From DQ towards DQG, one inequality at a time: singlet difluorocarbene (CF₂), (10e, 8o)

The model geometry, chosen for the singlet, is C2v, with these bond lengths in Å: each C–F 1.29. Angle: F1–C–F2 105°. H is the Coulomb Hamiltonian of 10 electrons in the 8 natural orbitals of a ¹A₁ CASSCF/cc-pVTZ solution, with 7 inner orbitals (4 a₁, 3 b₂) kept full. This finite model is defined by its integrals in double precision, and its lower bounds say nothing about the continuum.

Orbitals (C2v labels; main atomic weights):
1 (a₁): on C; C 2s 65%, F 2p 19%
2 (b₁): π(C–F); F 2p 81%, C 2p 18%
3 (a₂): nonbonding π; F 2p 100%
4 (a₁): σ(C–F); F 2p 65%, C 2p 31%
5 (b₂): σ(C–F); F 2p 74%, C 2p 21%
6 (b₁): π*(C–F); C 2p 71%, F 2p 16%, non-valence 13%
7 (a₁): σ*(C–F); C 2p 35%, C 2s 22%, F 2p 22%, non-valence 13%
8 (b₂): σ*(C–F); C 2p 58%, F 2p 18%, non-valence 16%

The determinant Φ with occupations |22222000⟩ lies at −236.7511 hartree. E is H's lowest singlet eigenvalue, in millihartree (mEh) from there, and −E will be called the correlation energy. Starting from the DQ lower bound, how much does each short violated inequality of type G buy?

Energy bounds are rounded outwards (lower ones down, upper ones up). The gaps and percentages that follow come from the printed numbers.

⟨H⟩ is linear in the one- and two-electron density matrices (the moments), so its minimum under conditions that every state obeys is a lower bound, here certified in interval arithmetic. The minimizing moments are called the optimum. With annihilators a, occupations n = a†a and their total N, ⟨B†B⟩ ≥ 0 for any linear combination B of monomials aa (D), a†a† (Q) or a†a (G). The moments are spin-invariant, and obey the sum rules ⟨X(N − 10)⟩ = ⟨XS_z⟩ = 0 for X = 1 or a†a.

Full CI (318 ¹A₁ functions) gives a state Ψ with the leading weights |22222000⟩ 0.960, |22211011⟩ 0.0063, |22121110⟩ 0.0053, |21212110⟩ 0.0039, |21221101⟩ 0.0039, |22112101⟩ 0.0038 and occupations 1.994, 1.987, 1.983, 1.978, 1.976, 0.033, 0.026, 0.023. Ψ proves E ≤ −99.29 and is numerically exact, so a lower bound's gap to that is its own slack. DQ gives E ≥ −360.4, a gap of 263% of the correlation energy, and DQG gives E ≥ −105.96 (6.7%, in 0.1 s). Each step below finds a few monomials that expose a violation in the last optimum, imposes the condition on all their combinations (a small block of its matrix), and minimizes again. Progress is given as a share of the way from DQ to DQG. Moments are uncertified, and those of the DQ optimum include the occupations 1.967, 1.923, 1.913, 1.925, 1.916, 0.185, 0.086, 0.084.

Step 1. The optimum violates G on orbitals 4, 5 [σ(C–F)]. Take B₁ = a†₅↑a₄↓ and B₂ = a†₄↑a₅↓.
rounded mean of | Ψ | DQ
B₁†B₁ = n₄↓(1−n₅↑) = n₄↓ − n₄↓n₅↑ | 0.009 | 0.006
B₂†B₂ = (1−n₄↑)n₅↓ = n₅↓ − n₄↑n₅↓ | 0.008 | 0.002
B₁†B₂ = a†₄↓a₅↑a†₄↑a₅↓ = −a†₄↑a†₄↓a₅↓a₅↑ | −0.004 | −0.021
In the last column the cross term's size exceeds the Cauchy–Schwarz limit √(0.006×0.002) = 0.003. For B = B₁ + B₂, ⟨B†B⟩ = 0.006 + 0.002 − 2×0.021 = −0.034, against 0.009 in Ψ. Then E ≥ −358.6, up by 1.8, and 0.7% of the way.

Step 2. The optimum violates G on orbitals 3 [nonbonding π], 5 [σ(C–F)], 6 [π*(C–F)] and 7 [σ*(C–F)]. Take B₁ = a†₆↓a₃↓, B₂ = a†₃↑a₆↑ and B₃ = a†₅↑a₇↑.
rounded mean of | Ψ | after step 1
B₁†B₁ = n₃↓(1−n₆↓) = n₃↓ − n₃↓n₆↓ | 0.983 | 0.904
B₂†B₂ = (1−n₃↑)n₆↑ = n₆↑ − n₃↑n₆↑ | 0.008 | 0.044
B₃†B₃ = (1−n₅↑)n₇↑ = n₇↑ − n₅↑n₇↑ | 0.006 | 0.038
B₁†B₂ = a†₃↓a₆↓a†₃↑a₆↑ = a†₃↑a†₃↓a₆↓a₆↑ | −0.056 | −0.201
B₁†B₃ = a†₃↓a₆↓a†₅↑a₇↑ = a†₃↓a†₅↑a₇↑a₆↓ | 0.039 | 0.156
B₂†B₃ = a†₆↑a₃↑a†₅↑a₇↑ = −a†₅↑a†₆↑a₇↑a₃↑ | −0.005 | −0.001
For B = B₁ + 2B₂ − 2B₃, the last column gives ⟨B†B⟩ = 0.904 + 4×0.044 + 4×0.038 − 4×0.201 − 4×0.156 + 8×0.001 = −0.188, against 0.699 in Ψ. Then E ≥ −355.0, up by 3.6, and 2.1% of the way.

Step 3. The optimum violates G on orbitals 3 [nonbonding π], 5 [σ(C–F)], 6 [π*(C–F)] and 7 [σ*(C–F)]. Take B₁ = a†₆↑a₅↓ and B₂ = a†₃↑a₇↓.
rounded mean of | Ψ | after step 2
B₁†B₁ = n₅↓(1−n₆↑) = n₅↓ − n₅↓n₆↑ | 0.974 | 0.901
B₂†B₂ = (1−n₃↑)n₇↓ = n₇↓ − n₃↑n₇↓ | 0.002 | 0.004
B₁†B₂ = a†₅↓a₆↑a†₃↑a₇↓ = −a†₃↑a†₅↓a₇↓a₆↑ | −0.039 | −0.142
In the last column the cross term's size exceeds the Cauchy–Schwarz limit √(0.901×0.004) = 0.060. For B = B₁ + 5B₂, ⟨B†B⟩ = 0.901 + 25×0.004 − 10×0.142 = −0.419, against 0.634 in Ψ. Then E ≥ −354.3, up by 0.7, and 2.4% of the way.

Step 4. The optimum violates G on orbitals 7, 8 [σ*(C–F)]. For B = a†₇↑a₈↑, B†B = (1−n₇↑)n₈↑ = n₈↑ − n₇↑n₈↑ has the mean 0.011 in Ψ, but −0.014 in that optimum. Then E ≥ −353.6, up by 0.7, and 2.7% of the way.

Step 5. The optimum violates G on orbitals 1 [on C], 5 [σ(C–F)] and 7, 8 [σ*(C–F)]. Take B₁ = a†₈↑a₅↑, B₂ = a†₅↓a₈↓ and B₃ = a†₁↑a₇↑.
rounded mean of | Ψ | after step 4
B₁†B₁ = n₅↑(1−n₈↑) = n₅↑ − n₅↑n₈↑ | 0.982 | 0.952
B₂†B₂ = (1−n₅↓)n₈↓ = n₈↓ − n₅↓n₈↓ | 0.006 | 0.039
B₃†B₃ = (1−n₁↑)n₇↑ = n₇↑ − n₁↑n₇↑ | 0.000 | 0.017
B₁†B₂ = a†₅↑a₈↑a†₅↓a₈↓ = a†₅↑a†₅↓a₈↓a₈↑ | −0.045 | −0.174
B₁†B₃ = a†₅↑a₈↑a†₁↑a₇↑ = a†₁↑a†₅↑a₈↑a₇↑ | −0.006 | −0.146
B₂†B₃ = a†₈↓a₅↓a†₁↑a₇↑ = −a†₁↑a†₈↓a₇↑a₅↓ | 0.000 | 0.000
For B = B₁ + 2B₂ + 3B₃, the last column gives ⟨B†B⟩ = 0.952 + 4×0.039 + 9×0.017 − 4×0.174 − 6×0.146 + 12×0.000 = −0.311, against 0.790 in Ψ. Then E ≥ −349.3, up by 4.3, and 4.4% of the way.

Step 6. The optimum violates G on orbitals 2 [π(C–F)], 3 [nonbonding π] and 7, 8 [σ*(C–F)]. Take B₁ = a†₃↑a₂↑ and B₂ = a†₈↑a₇↑.
rounded mean of | Ψ | after step 5
B₁†B₁ = n₂↑(1−n₃↑) = n₂↑ − n₂↑n₃↑ | 0.008 | 0.045
B₂†B₂ = n₇↑(1−n₈↑) = n₇↑ − n₇↑n₈↑ | 0.013 | −0.003
B₁†B₂ = a†₂↑a₃↑a†₈↑a₇↑ = a†₂↑a†₈↑a₇↑a₃↑ | 0.001 | 0.027
The last column's −0.003 for B₂ is already impossible, and the cross term makes it worse. For B = B₁ − 2B₂, ⟨B†B⟩ = 0.045 − 4×0.003 − 4×0.027 = −0.075, against 0.056 in Ψ. Then E ≥ −349.1, up by 0.2, and 4.4% of the way.

Step 7. The optimum violates G on orbitals 6 [π*(C–F)] and 8 [σ*(C–F)]. For B = a†₆↑a₈↓, B†B = (1−n₆↑)n₈↓ = n₈↓ − n₆↑n₈↓ has the mean 0.009 in Ψ, but −0.011 in that optimum. Then E ≥ −348.3, up by 0.8, and 4.8% of the way.

Step 8. The optimum violates G on orbitals 7, 8 [σ*(C–F)]. Take B₁ = a†₈↓a₇↓ and B₂ = a†₇↑a₈↑.
rounded mean of | Ψ | after step 7
B₁†B₁ = n₇↓(1−n₈↓) = n₇↓ − n₇↓n₈↓ | 0.013 | 0.003
B₂†B₂ = (1−n₇↑)n₈↑ = n₈↑ − n₇↑n₈↑ | 0.011 | 0.000
B₁†B₂ = a†₇↓a₈↓a†₇↑a₈↑ = a†₇↑a†₇↓a₈↓a₈↑ | 0.004 | 0.012
In the last column B₂ has a mean square of about zero, which by Cauchy–Schwarz leaves no room for such a cross term. For B = B₁ − B₂, ⟨B†B⟩ = 0.003 + 0.000 − 2×0.012 = −0.021, against 0.016 in Ψ. Then E ≥ −347.9, up by 0.4, and 4.9% of the way.

Step 9. The optimum violates G on orbitals 2 [π(C–F)], 4, 5 [σ(C–F)], 6 [π*(C–F)] and 7, 8 [σ*(C–F)]. Take B₁ = a†₈↓a₅↓, B₂ = a†₆↑a₂↑ and B₃ = a†₄↑a₇↑.
rounded mean of | Ψ | after step 8
B₁†B₁ = n₅↓(1−n₈↓) = n₅↓ − n₅↓n₈↓ | 0.982 | 0.952
B₂†B₂ = n₂↑(1−n₆↑) = n₂↑ − n₂↑n₆↑ | 0.983 | 0.915
B₃†B₃ = (1−n₄↑)n₇↑ = n₇↑ − n₄↑n₇↑ | 0.006 | 0.036
B₁†B₂ = a†₅↓a₈↓a†₆↑a₂↑ = −a†₅↓a†₆↑a₈↓a₂↑ | 0.004 | 0.000
B₁†B₃ = a†₅↓a₈↓a†₄↑a₇↑ = a†₄↑a†₅↓a₈↓a₇↑ | 0.041 | 0.171
B₂†B₃ = a†₂↑a₆↑a†₄↑a₇↑ = a†₂↑a†₄↑a₇↑a₆↑ | 0.027 | 0.143
For B = B₁ + B₂ − 5B₃, the last column gives ⟨B†B⟩ = 0.952 + 0.915 + 25×0.036 + 2×0.000 − 10×0.171 − 10×0.143 = −0.373, against 1.443 in Ψ. Then E ≥ −345.7, up by 2.2, and 5.8% of the way.

Step 10. The optimum violates G on orbitals 3 [nonbonding π], 4 [σ(C–F)], 6 [π*(C–F)] and 8 [σ*(C–F)]. Take B₁ = a†₆↑a₃↑, B₂ = a†₄↑a₈↑ and B₃ = a†₄↓a₈↓.
rounded mean of | Ψ | after step 9
B₁†B₁ = n₃↑(1−n₆↑) = n₃↑ − n₃↑n₆↑ | 0.983 | 0.908
B₂†B₂ = (1−n₄↑)n₈↑ = n₈↑ − n₄↑n₈↑ | 0.005 | 0.021
B₃†B₃ = (1−n₄↓)n₈↓ = n₈↓ − n₄↓n₈↓ | 0.005 | 0.021
B₁†B₂ = a†₃↑a₆↑a†₄↑a₈↑ = a†₃↑a†₄↑a₈↑a₆↑ | −0.028 | −0.125
B₁†B₃ = a†₃↑a₆↑a†₄↓a₈↓ = a†₃↑a†₄↓a₈↓a₆↑ | −0.033 | −0.130
B₂†B₃ = a†₈↑a₄↑a†₄↓a₈↓ = −a†₄↓a†₈↑a₈↓a₄↑ | 0.002 | −0.009
For B = B₁ + 3B₂ + 3B₃, the last column gives ⟨B†B⟩ = 0.908 + 9×0.021 + 9×0.021 − 6×0.125 − 6×0.130 − 18×0.009 = −0.406, against 0.743 in Ψ. Then E ≥ −344.2, up by 1.5, and 6.4% of the way.

Some later steps, taken in the same way:
step | type | the block's lowest eigenvalue | E ≥ | of the way | gap over −E
15 | G | −0.011 | −341.0 | 7.6% | 243%
20 | G | −0.0052 | −338.9 | 8.4% | 241%
30 | G | −0.0060 | −334.3 | 10% | 237%
40 | G | −0.0042 | −331.4 | 11% | 234%

At step 10, withdrawing the block of step 1, 2, 3, 4, 5, 6, 7, 8, 9 or 10 would cost 0.9, 5.1, under 0.1, under 0.1, 2.7, 0.8, 0.6, 0.6, 3.5 or 1.5 mEh. After step 40, the whole matrix still has an eigenvalue of −0.32 in G.